The best order of 6 unequal ions in a linear harmonic trap

6 classical particles move on the x axis: 3 of kind A (charge q = 1, trap energy 0.5x²), 1 of kind B (charge q = 4, trap energy 2x²) and 2 of kind C (charge q = 9, trap energy 4.5x²). A pair at distance r adds qq′/r. Find the order in the ground state, and enclose its energy E₀.

Bounds, including the cost of other orders, are rounded outwards (lower ones down, upper ones up), and the closest rival's energy down and its slack up. Percentages come from the printed bounds.

Clusters first. Write each trap energy as kx²/2. The k total 25, so Lagrange's identity bounds the trap energy below by Σ_pairs kk′r²/50, and each pair can be minimized alone.
pair | number | energy | best r | minimum
AA | 3 | (1/50)r² + 1/r | 2.924 | 0.5130
AB | 3 | (2/25)r² + 4/r | 2.924 | 2.0520
AC | 6 | (9/50)r² + 9/r | 2.924 | 4.6169
BC | 2 | (18/25)r² + 36/r | 2.924 | 18.4677
CC | 1 | (81/50)r² + 81/r | 2.924 | 41.5524
So E₀ ≥ 113.88. The sum of a triple's three such pair energies has the minimum (certified as below) AAA 1.717 (×1), ABA 4.892 (×3), ACA 10.055 (×6), ACB 26.220 (×6), ACC 52.865 (×3), BCC 85.902 (×1). Each pair lies in 4 triples, and dividing the total by 4 gives E₀ ≥ 119.63. The 15 clusters of 4, divided by 6, give 125.25. The 6 clusters of 5, divided by 4, give 130.19.

In a fixed order each pair energy is convex in x′ − x, so it lies above its tangent at trial positions, a constant force qq′/r². The particles then decouple. With G the net force on one from the others, minimizing kx²/2 − Gx gives E ≥ E_trial − Σ (kx − G)²/(2k) for that whole order. Take AACCBA at −3.83, −3.04, −1.51, 0.7, 2.56, 3.82. For each later particle, a row gives the distance, the pair energy and the force on that particle.
A₁ | 0.79, 1.26582, 1.602 | 2.32, 3.87931, 1.672 | 4.53, 1.98675, 0.439 | 6.39, 0.62598, 0.098 | 7.65, 0.13072, 0.017
A₂ | 1.53, 5.88235, 3.845 | 3.74, 2.40642, 0.643 | 5.6, 0.71429, 0.128 | 6.86, 0.14577, 0.021
C₃ | 2.21, 36.65158, 16.584 | 4.07, 8.84521, 2.173 | 5.33, 1.68856, 0.317
C₄ | 1.86, 19.35484, 10.406 | 3.12, 2.88462, 0.925
B₅ | 1.26, 3.1746, 2.52
particle | G | kx | slack
A₁ | −3.828 | −3.83 | 2.0×10⁻⁶
A₂ | −3.035 | −3.04 | 1.3×10⁻⁵
C₃ | −13.557 | −13.59 | 6.1×10⁻⁵
C₄ | 6.335 | 6.3 | 6.8×10⁻⁵
B₅ | 10.285 | 10.24 | 0.00025
A₆ | 3.8 | 3.82 | 0.00020
The rows' pair energies sum to 7.88858 + 9.14883 + 47.18535 + 22.23946 + 3.1746, and the trap adds 44.82410. The minimum for AACCBA is therefore in [134.4603, 134.4610].

trial for AACCBA | lower | upper | gap/E₀
equal spacing 1.5 from −3.95, matched to the equilibrium | 73 | 146 | 54%
equilibrium rounded to 0.1 | 134.30 | 134.49 | 0.14%
equilibrium rounded to 0.01 | 134.46030 | 134.46092 | 0.00046%
equilibrium rounded to 0.001 | 134.460645 | 134.460663 | 1.3×10⁻⁵%
Measured from the final upper bound, the cluster bounds leave 15%, 11%, 6.9% and 3.2%.

The closest rival, AAACCB, taken at −3.99, −3.25, −2.6, −1.21, 0.99, 2.95, has the unbalanced forces 0.036, −0.058, −0.002, 0.06, 0.016, −0.032, so it can't go below its energy less its slack, 134.976 − 0.003 = 134.973. Certifying all 30 orders (up to reflection) at their equilibria, in interval arithmetic, took 0.06 s. The table has the lowest 14 and the highest two.
rank | order | spacings | E, at least
1 | AACCBA | 0.79, 1.53, 2.21, 1.86, 1.26 | 134.460660
2 | AAACCB | 0.73, 0.65, 1.39, 2.20, 1.96 | 134.976
3 | AABCCA | 0.75, 1.06, 1.79, 2.23, 1.77 | 135.122
4 | AACCAB | 0.79, 1.53, 2.20, 1.33, 1.02 | 135.208
5 | ABACCA | 1.23, 0.97, 1.29, 2.22, 1.77 | 135.49
6 | AACACB | 0.79, 1.52, 1.29, 1.28, 1.94 | 135.52
7 | ABCACA | 1.25, 1.85, 1.28, 1.30, 1.76 | 135.53
8 | AACBCA | 0.79, 1.52, 1.70, 1.72, 1.76 | 136.13
9 | ACACAB | 1.76, 1.30, 1.28, 1.32, 1.02 | 136.29
10 | ACCAAB | 1.77, 2.22, 1.24, 0.55, 0.95 | 136.54
11 | AABCAC | 0.74, 1.05, 1.77, 1.29, 1.32 | 136.87
12 | AAABCC | 0.71, 0.61, 0.95, 1.73, 2.26 | 136.97
13 | AABACC | 0.74, 1.03, 0.92, 1.25, 2.25 | 137.09
14 | ACAACB | 1.75, 1.22, 0.53, 1.19, 1.93 | 137.11
29 | CAABAC | 1.18, 0.49, 0.79, 0.84, 1.22 | 142.42
30 | CAAABC | 1.16, 0.47, 0.46, 0.77, 1.67 | 142.95
The first equilibrium's energy is at most 134.460661. So 134.460660 ≤ E₀ ≤ 134.460661, and the ground state is AACCBA. Any inequivalent order costs at least 0.51 more, about 0.38% of E₀.